Squares of differential operators for a quartic dispersion

(a) On the line, with p = −i d/dx, let H = p⁴ + (1/2)px²p + 6x⁴ − 4x². Enclose E₀, the infimum of ⟨H⟩.
(b) As in (a), with H = p⁴ + 3px²p + 6x⁴ − 4x².
(c) As in (a), with H = p⁴ + 6px²p + 6x⁴ − 4x².

Bounds are rounded outwards (lower ones down, upper ones up). Gaps and percentages come from the rounded numbers as printed.

(a) H is real, so take ψ real. Products are reduced by parts: ∫fψψ′ = −½∫f′ψ², ∫fψ′ψ″ = −½∫f′ψ′² and ∫fψψ″ = ∫(½f″ψ² − fψ′²).

The squares
  ‖ψ″ − (1/4)x²ψ + (1/2)ψ‖² = ⟨p⁴ + (1/2)px²p − p² + (1/16)x⁴ − (1/4)x² − 1/4⟩
  (95/16)‖x²ψ − (2/5)ψ‖² = ⟨(95/16)x⁴ − (19/4)x² + 19/20⟩
  ‖ψ′ + xψ‖² = ⟨p² + x² − 1⟩
add up to ⟨H − 3/10⟩, so E₀ ≥ 3/10 = 0.3.

Mixing xψ′ into the squares does better:
  ‖ψ″ + (73/30)x²ψ + (23/10)xψ′ + ψ‖² = ⟨p⁴ + (127/300)px²p − (43/10)p² + (5329/900)x⁴ − (3577/300)x² + 107/30⟩
  (71/900)‖x²ψ + (63/71)xψ′ − (30/71)ψ‖² = ⟨(441/7100)px²p + (71/900)x⁴ − (83/300)x² + 31/710⟩
  (31/2130)‖xψ′ − (8/31)ψ‖² = ⟨(31/2130)px²p + 52/11005⟩
  (43/10)‖ψ′ + (178/129)xψ‖² = ⟨(43/10)p² + (15842/1935)x² − 89/15⟩
  (5/387)‖xψ‖² = ⟨(5/387)x²⟩
These add up to ⟨H − 1078/465⟩, so E₀ ≥ 1078/465 > 2.318.

The state e^(−3x²/4) has ⟨p⁴⟩ = 27/16, ⟨px²p⟩ = 3/4, ⟨x⁴⟩ = 1/3 and ⟨x²⟩ = 1/3, so E₀ ≤ 27/16 + 3/8 + 2 − 4/3 = 131/48 < 2.730.

The state (1 + x²/2)e^(−x²) has ⟨p⁴⟩ = 105/83, ⟨px²p⟩ = 273/332, ⟨x⁴⟩ = 537/1328 and ⟨x²⟩ = 127/332, so E₀ ≤ 105/83 + 273/664 + 1611/664 − 127/83 = 427/166 < 2.573.

So 2.318 ≤ E₀ ≤ 2.573, a gap of 8.8% of the height above the least value of H's Weyl symbol (2.91). Numerically (uncertified) E₀ ≈ 2.4913. On the same scale the lower bounds 0.300 and 2.318 miss it by 75% and 6.0%, and the upper bounds 2.730 and 2.573 by 8.2% and 2.8%.

(b) The squares
  ‖ψ″ − (3/2)x²ψ + ψ‖² = ⟨p⁴ + 3px²p − 2p² + (9/4)x⁴ − 3x² − 2⟩
  (15/4)‖x²ψ − (2/5)ψ‖² = ⟨(15/4)x⁴ − 3x² + 3/5⟩
  2‖ψ′ + xψ‖² = ⟨2p² + 2x² − 2⟩
add up to ⟨H − 17/5⟩, so E₀ ≥ 17/5 = 3.4.

Mixing xψ′ into the squares does better:
  ‖ψ″ + (29/12)x²ψ + (11/4)xψ′ + (5/4)ψ‖² = ⟨p⁴ + (131/48)px²p − (21/4)p² + (841/144)x⁴ − (667/48)x² + 71/24⟩
  (23/144)‖x²ψ + (27/23)xψ′ − (3/23)ψ‖² = ⟨(81/368)px²p + (23/144)x⁴ − (29/48)x² + 5/184⟩
  (7/138)‖xψ′ + (1/14)ψ‖² = ⟨(7/138)px²p − 13/3864⟩
  (21/4)‖ψ′ + (89/63)xψ‖² = ⟨(21/4)p² + (7921/756)x² − 89/12⟩
  (17/756)‖xψ‖² = ⟨(17/756)x²⟩
These add up to ⟨H − 745/168⟩, so E₀ ≥ 745/168 > 4.434.

The state e^(−3x²/4) has ⟨p⁴⟩ = 27/16, ⟨px²p⟩ = 3/4, ⟨x⁴⟩ = 1/3 and ⟨x²⟩ = 1/3, so E₀ ≤ 27/16 + 9/4 + 2 − 4/3 = 221/48 < 4.605.

So 4.434 ≤ E₀ ≤ 4.605, a gap of 4.6% of the height above the least value of H's Weyl symbol (3.72). Numerically (uncertified) E₀ ≈ 4.5498. On the same scale the lower bounds 3.400 and 4.434 miss it by 31% and 3.1%, and the upper by 1.5%.

(c) The squares
  ‖ψ″ − (61/25)x²ψ + (42/25)ψ‖² = ⟨p⁴ + (122/25)px²p − (84/25)p² + (3721/625)x⁴ − (5124/625)x² − 1286/625⟩
  (29/625)‖x²ψ + (12/29)ψ‖² = ⟨(29/625)x⁴ + (24/625)x² + 144/18125⟩
  (28/25)‖xψ′‖² = ⟨(28/25)px²p⟩
  (84/25)‖ψ′ + (31/28)xψ‖² = ⟨(84/25)p² + (2883/700)x² − 93/25⟩
  (29/700)‖xψ‖² = ⟨(29/700)x²⟩
add up to ⟨H − 4183/725⟩, so E₀ ≥ 4183/725 > 5.769.

The state e^(−3x²/4) has ⟨p⁴⟩ = 27/16, ⟨px²p⟩ = 3/4, ⟨x⁴⟩ = 1/3 and ⟨x²⟩ = 1/3, so E₀ ≤ 27/16 + 9/2 + 2 − 4/3 = 329/48 < 6.855.

So 5.769 ≤ E₀ ≤ 6.855, a gap of 24% of the height above the least value of H's Weyl symbol (4.49). Numerically (uncertified) E₀ ≈ 6.8277. On the same scale the lower bound misses it by 24%, and the upper by 0.61%.